Three qubits on a chain with antisymmetric exchange, and one mode with longitudinal coupling

With Pauli matrices X, Y, Z and an untruncated oscillator a, in units of a's quantum,
H = 0.25(Z₁ + Z₂ + Z₃) + 0.5(X₁Z₂ − Z₁X₂ + X₂Z₃ − Z₂X₃) + a†a + 0.6(Z₁ − Z₂ + Z₃)(a + a†).
Bound the ground energy E from below, by sums of squares and by constraints on the ground state's moments.

Bounds are rounded outwards (lower ones down, upper ones up). Gaps and percentages come from the printed numbers.

H is real. A Ritz state with up to 20 quanta gives E ≤ −3.60303696, which is S ≈ 1.98 below the uncoupled level at −1.623. Dropping the square A†A with A = 0.6(Z₁ − Z₂ + Z₃) + a leaves −1.08 + 0.25(Z₁ + Z₂ + Z₃) + 0.5(X₁Z₂ − Z₁X₂ + X₂Z₃ − Z₂X₃) + 0.72(Z₁Z₂ − Z₁Z₃ + Z₂Z₃), so E ≥ −3.6519, a gap of 0.025 S.

Any other squares A†A may be dropped too, if what remains acts on the qubits alone. Letting A combine a, a† and qubit operators of the same symmetry gives −3.6057, closing 95% of that gap. Further terms in A, the best pair first, with the runners-up in brackets:
Z₁Z₃a and Z₁Z₃a†: −3.603055, 99.96% closed (in their place, the pair with Z₁Z₂a would reach about −3.603056 and that with Z₂Z₃a −3.603056).

Allowing every A that is linear in the oscillator is the same as minimizing ⟨H⟩ over moments of degree 2 with all ⟨A†A⟩ ≥ 0, and gives −3.60303726. An eigenstate also has ⟨[H, O]⟩ = 0.
A ground state has ⟨O†[H, O]⟩ ≥ 0 as well, since O cannot lower its energy. One case limits the fourth moment:
O = a²: ⟨1.2(Z₁a†²a − Z₂a†²a + Z₃a†²a) + 2a†²a²⟩ ≤ 0.

In the table O runs over the products whose commutator fits the degree, and ⟨Oᵢ†[H, Oⱼ]⟩ is a positive matrix. A row keeps the bound from a subset of its constraints if that came out higher.
constraints | moments | lower bound | gap/S | time
degree 2: squares | 199 | −3.60303726 | 1.5e-7 | 30 ms
and [H, O] | 199 | −3.60303698 | 1.0e-8 | 60 ms
and O†[H, O] | 199 | −3.60303698* | 1.0e-8 | 0.4 s
degree 4: squares alone | 491 | −3.60303726 | 1.5e-7 | 0.3 s
and O†[H, O] for O = a² | 491 | −3.60303703 | 3.5e-8 | 0.4 s
and [H, O] | 491 | −3.60303698* | 1.0e-8 | 0.5 s
and O†[H, O] | 491 | −3.60303698* | 1.0e-8 | 8 s
*Proved, but the solver was too inaccurate to tell whether these constraints give more.
Squares of degree 4 alone gain nothing, as their quartic terms cannot cancel. The solver's residuals are bounded with the ground state's ‖aᵏψ‖ ≤ 1.8ᵏ, which follows from taking those powers for O. Maximizing ⟨H⟩ under the last row's constraints gives E ≤ −3.13 with no trial state.

With ⟨H⟩ held below the Ritz bound, the sixth row encloses these moments of the equal mixture of ground states:
moment | first row's optimum (uncertified) | proved
⟨Z₁⟩ | −0.972 | [−0.9722, −0.9721]
⟨Z₂⟩ | 0.999 | [0.9987, 0.9988]
⟨Z₃⟩ | −0.972 | [−0.9722, −0.9721]
⟨X₁Z₂⟩ | −0.225 | [−0.2247, −0.2246]
⟨Z₁X₂⟩ | 0.008 | [0.0078, 0.0079]
⟨X₂Z₃⟩ | −0.008 | [−0.0079, −0.0078]
⟨Z₂X₃⟩ | 0.225 | [0.2246, 0.2247]
⟨Z₁a⟩ | −1.724 | [−1.7238, −1.7237]
⟨Z₂a⟩ | 1.764 | [1.7643, 1.7644]